A dilute three-dimensional Bose gas with a hard core and one repulsive step

Spinless bosons fill space, with ħ = mass = 1 and a pair potential v(r) that is infinite for r < 0.3, 100 up to r = 1 and 0 beyond. We bound the ground-state energy per particle, e, in the thermodynamic limit, at the densities n = 0.00002, n = 0.000005, n = 10⁻¹⁰ and n = 2×10⁻¹³.

Bounds on e are rounded outwards (lower ones down, upper ones up), and the gaps between them come from the printed numbers. Each k² is rounded down.

Solve ∇²f = vf outwards, with sinh(κr)/r and cosh(κr)/r, κ = √v: κ = 10 gives f′/f = 9.000 at r = 1. Matching 1 − a/r gives the scattering length a = 9.000/10 = 0.9000. Energies marked * are in units of the dilute limit, 2πna.

Dyson's lemma. If −∇²f + vf = k²f has f > 0 and f′ ≥ 0 up to R, then integrating along rays in the other particles' Voronoi cells gives H ≥ k²X/2, where X counts the particles with a neighbour within R. The others form a packing, so their share is at most √2/(nR³) (Hales), and e ≥ k²(1 − share)/2.

From above, take such an f with f′(b) just above 0, scaled to 1 from b on. Its product over pairs has e = (n/2)∫g(v − ½∇²ln f) (Jackson–Feenberg). The bracket is nonnegative, and as f ≤ 1 the pair distribution obeys g ≤ f²/(1 − h)², with h = n∫(1 − f²). So e ≤ e₂/(1 − h)², where e₂ = (n/2)∫(f′² + vf²).

Quantity | n = 0.00002 | n = 0.000005 | n = 10⁻¹⁰ | n = 2×10⁻¹³
na³ | 0.0000146 | 3.65×10⁻⁶ | 7.29×10⁻¹¹ | 1.46×10⁻¹³
R | 51 | 85 | 3200 | 26000
k² | 0.000021 | 0.00000448 | 8.24×10⁻¹¹ | 1.53×10⁻¹³
packed share | 0.533 | 0.461 | 0.4316 | 0.402
e* ≥ | 0.0433 | 0.0427 | 0.0414 | 0.0404
b | 20 | 30 | 1000 | 8000
h | 0.0185 | 0.01038 | 0.000227 | 0.0000290
e₂* | 1.0566 | 1.03707 | 1.0011 | 1.0001
e* ≤ | 1.0969 | 1.0590 | 1.0016 | 1.0002

Cells (Lieb–Yngvason). In Neumann cells of side ℓ, keep a share η of the kinetic energy, with gap Δ = ηπ²/(2ℓ²), and turn the rest into UX, with U = (1 − η)k²/2. In the constant state |0⟩ of p particles, let q be the chance that a pair is within R, and q₀ ≤ 1 its value without walls. Then ⟨X⟩ ≥ x = p(q/q₀)(1 − (1 − q₀)^(p−1)), and counting pairs gives ⟨X²⟩/⟨X⟩ ≤ w = min(p, p(p − 1)q[2 + (p − 2)(4q₀ + (p − 3)q)]/x). Since X ≥ X|0⟩⟨0|X/⟨X⟩, the cell's energy Eₚ is at least the smaller root of E² − (Δ + Uw)E + ΔUx, and E₁ = 0. If Eₚ ≥ μp − c up to a p at which Eₚ ≥ μp, superadditivity extends that to all p, and e ≥ μ − c/(nℓ³). The tables show a few p, and their x, w and Eₚ* use unrounded inputs.

n = 0.00002: ℓ = 47, R = 20, k² = 0.000366 and η = 0.32 give Δ* = 6.32, U* = 1.10 and q = 0.1896. Take μ* = 0.3174.
p | 2 | 4 | 6
x | 0.3792 | 1.620 | 3.022
w | 2.000 | 4.000 | 6.000
Eₚ* | 0.3216 | 1.181 | 1.908
Eₚ* − μ*p | −0.3132 | −0.0886 | 0.0036
The worst of all p ≤ 6 is p = 1, so e* ≥ 0.3174 − 0.3174/2.07646, which certifies 0.164.

n = 0.000005: ℓ = 84, R = 28, k² = 0.00013 and η = 0.43 give Δ* = 10.6, U* = 1.31 and q = 0.1033. Take μ* = 0.3572.
p | 2 | 6 | 10
x | 0.2066 | 2.276 | 5.199
w | 2.000 | 6.000 | 10.00
Eₚ* | 0.2209 | 1.912 | 3.598
Eₚ* − μ*p | −0.4935 | −0.2312 | 0.026
The worst of all p ≤ 10 is p = 2, so e* ≥ 0.3572 − 0.4935/2.96352, which certifies 0.190.

n = 10⁻¹⁰: ℓ = 4400, R = 700, k² = 7.88×10⁻⁹ and η = 0.17 give Δ* = 76.6, U* = 5.78 and q = 0.01401. Take μ* = 0.9744.
p | 2 | 4 | 8 | 16 | 24
x | 0.02802 | 0.1653 | 0.7459 | 2.993 | 6.454
w | 2.000 | 2.200 | 2.971 | 6.172 | 11.93
Eₚ* | 0.1410 | 0.8274 | 3.667 | 13.41 | 23.40
Eₚ* − μ*p | −1.8078 | −3.0702 | −4.1282 | −2.1804 | 0.0144
The worst of all p ≤ 24 is p = 8, so e* ≥ 0.9744 − 4.1282/8.5184, which certifies 0.489.

n = 2×10⁻¹³: ℓ = 47000, R = 4800, k² = 2.44×10⁻¹¹ and η = 0.11 give Δ* = 217, U* = 9.60 and q = 0.003967. Take μ* = 1.264.
p | 2 | 10 | 20 | 42 | 63
x | 0.007934 | 0.3507 | 1.448 | 6.255 | 13.56
w | 2.000 | 2.407 | 3.679 | 9.721 | 20.12
Eₚ* | 0.07000 | 3.083 | 12.59 | 50.08 | 87.66
Eₚ* − μ*p | −2.458 | −9.557 | −12.69 | −3.008 | 8.028
The worst of all p ≤ 63 is p = 20, so e* ≥ 1.264 − 12.69/20.7646, which certifies 0.652.

Result | n = 0.00002 | n = 0.000005 | n = 10⁻¹⁰ | n = 2×10⁻¹³
e* ≥, cells reoptimized for Temple's Ux(Δ − Uw)/(Δ − Ux) | 0.141 | 0.168 | 0.469 | 0.645
best gap/upper bound | 85% | 82% | 51% | 35%